The third [3,1]D level of four electrons on a many-valley donor of charge 6, by projecting the repulsion

In an isotropic effective-mass model, four electrons with spin and valley labels are bound to a fixed charge Z = 6. In the continuum and in effective hartree, H = Σᵢ(pᵢ²/2 − 6/rᵢ) + Σᵢ<ⱼ 1/rᵢⱼ. The sector [3,1]D has an orbital function of Young symmetry [3,1] (three electrons can share an orbital, but not four), L = 2 and even parity, with multiplets at E₁ ≤ E₂ ≤ …. Enclose E₃.

Bounds and ranges are rounded outwards (lower ends down, upper ends up), with the blocks' levels rounded down. The shares kept and each step's gap come from the printed numbers.

Without repulsion the orbitals lie at −18/n², and [3,1]D begins with 1s³3d at −56; 1s³4d at −55.125; 1s³5d at −54.72; 1s³6d at −54.5. So E₃ ≥ −54.72. As Z → ∞ the third level becomes 1s³5d. The hydrogenic Slater integrals of 1s³5d, in units of Z, are F⁰ = 5/8 for 1s²; F⁰ = 402821/10077696, G² = 99875/272097792 for 1s5d.

For a projector P on pair functions, Cauchy–Schwarz gives 1/r₁₂ ≥ P(P r₁₂ P)⁻¹P (Bazley). With a single function this replaces ⟨1/r₁₂⟩ by 1/⟨r₁₂⟩. At Z = 6 the six pairs of 1s³5d [3,1]D are:
pair | number | ⟨1/r₁₂⟩ | ⟨r₁₂⟩ | share kept
1s² [2]S | 3 | F⁰ = 3.750 | 0.3646 | 73%
1s5d [1,1]D | 2 | F⁰ − G²/5 = 0.2394 | 5.757 | 73%
1s5d [2]D | 1 | F⁰ + G²/5 = 0.2403 | 5.757 | 72%
Summed over pairs, that keeps 8.75 of a repulsion of 12.0.

Let P cover all pairs from 1s, 3d–5d, so that an electron outside this set feels no repulsion. Lower all omitted orbitals of each l to the first of them, written for instance ≥6d (Fox). This comparison Hamiltonian splits into blocks. The inner block, with all four in the set, has 255 states, starting at −46.278, −46.042 and −45.506. The others have infinitely degenerate levels. Here are the lowest few, one for each symmetry of the core, which is named by its largest component:
1s³ [3]S + ≥6d: −45.772 − 18/36 ≥ −46.272
1s² [2]S + ≥2p, ≥2p: −33.258 − 18/4 − 18/4 ≥ −42.258
The first undercuts −45.506, so E₃ ≥ −46.272.

Next we add hydrogenic shells or compact orbitals r^(l+j) exp(−12r), j = 0, 1, …, whose one-electron levels are also replaced by lower bounds. Compact (1,1) means one s and one p in all. At each step E₃ lies above the lesser of the two block columns, and below full CI in the same orbitals, all verified in interval arithmetic. Gaps are relative to 10.997, the best CI energy's rise above −54.72, and times leave out the integrals and the other moves.
step | added | states | inner block's third level | lowest other block | CI | gap | seconds | other moves tried, and their gaps
1 | 1s, 3d–5d | 255 | −45.506 | [3]S + ≥6d at −46.272 | −42.001 | 39% | 0.6 | –
2 | compact (1,1) | 467 | −44.220 | [3]S + ≥6d at −44.981 | −42.297 | 24% | 0.4 | 6d–7d: 28%
3 | 6d–7d | 2310 | −44.662 | [3]S + ≥8d at −44.763 | −43.223 | 14% | 1.1 | compact (2,2,1): 17%
4 | compact (2,2,1) | 6156 | −44.134 | [3]S + ≥8d at −44.234 | −43.555 | 6.2% | 2.7 | 8d–9d: 13%
5 | compact (3,3,2,1) | 18504 | −43.956 | [3]S + ≥8d at −44.057 | −43.678 | 3.4% | 6.2 | 8d–9d: 5.3%
6 | compact (5,4,3,2) | 50206 | −43.888 | [3]S + ≥8d at −43.989 | −43.723 | 2.4% | 19 | 8d–9d: 2.5%
Step 3 moves the limiting block's ≥6d to ≥8d, worth 18(1/36 − 1/64) = 0.219, and the bound, now set by [3]S + ≥8d, gains 0.218. The block [3]S + ≥8d still limits the last step. Further shells weren't added, within the limits set on the ladder. Thus −43.989 ≤ E₃ ≤ −43.723, from step 6.

These diagnostics are uncertified, and use unrounded values. The last CI state's repulsion of 10.1 comes mainly from the pair symmetries below. The fourth column is the share that the projection misses in each step's own CI state. The last is how far the third inner level, whichever state that then is, falls if this symmetry's repulsion is dropped.
symmetry | pairs | repulsion | missed at steps 1–6 | fall
[2]S | 3.00 | 9.66 | 27%, 6.6%, 6.6%, 2.9%, 2.0%, 1.6% | 10.3
[1,1]D | 2.00 | 0.257 | 23%, 23%, 0.53%, 0.53%, 0.50%, 0.46% | 0.329
[2]D | 1.00 | 0.129 | 24%, 24%, 0.56%, 0.61%, 0.54%, 0.49% | 0.143
In all 0.16 is missed, 99% of it in [2]S pairs, against a last gap of 0.266 that includes a drop of 0.101 to the block [3]S + ≥8d. Traces aside, the CI state (in brackets, the inner block's) has 2.997 (2.997) s, 0.003 (0.002) p and 1.000 (1.000) d electrons, and in unscreened orbitals it includes 49% (48%) 1s³6d, 34% (36%) 1s³7d, 5.4% (4.1%) 1s³5d and 5.2% (5.0%) 1s³3d.

The [3,1]D continuum starts at the lowest [3]S level of three electrons, which a separate calculation puts in [−43.56, −43.55]. So E₃ is bound by 0.16 to 0.44. Step 6's other eigenvalues put E₁ in [−44.215, −44.044] and E₂ in [−43.992, −43.826]. With the inner block's next level in place of its third, the best step gives only E₄ ≥ −43.989, which proves no gap above E₃.

Beyond first order, Δ = E₃ + (38/25)Z² − 1.99484Z lies in [−1.239, −0.972]. Projection and CI at other charges give:
Z = 4 (1s, 2p, 3d–9d + 14 compact): E₃ in [−17.465, −17.307], Δ in [−1.125, −0.966]
Z = 10 (1s, 3d–7d + 14 compact): E₃ in [−133.349, −133.020], Δ in [−1.298, −0.968]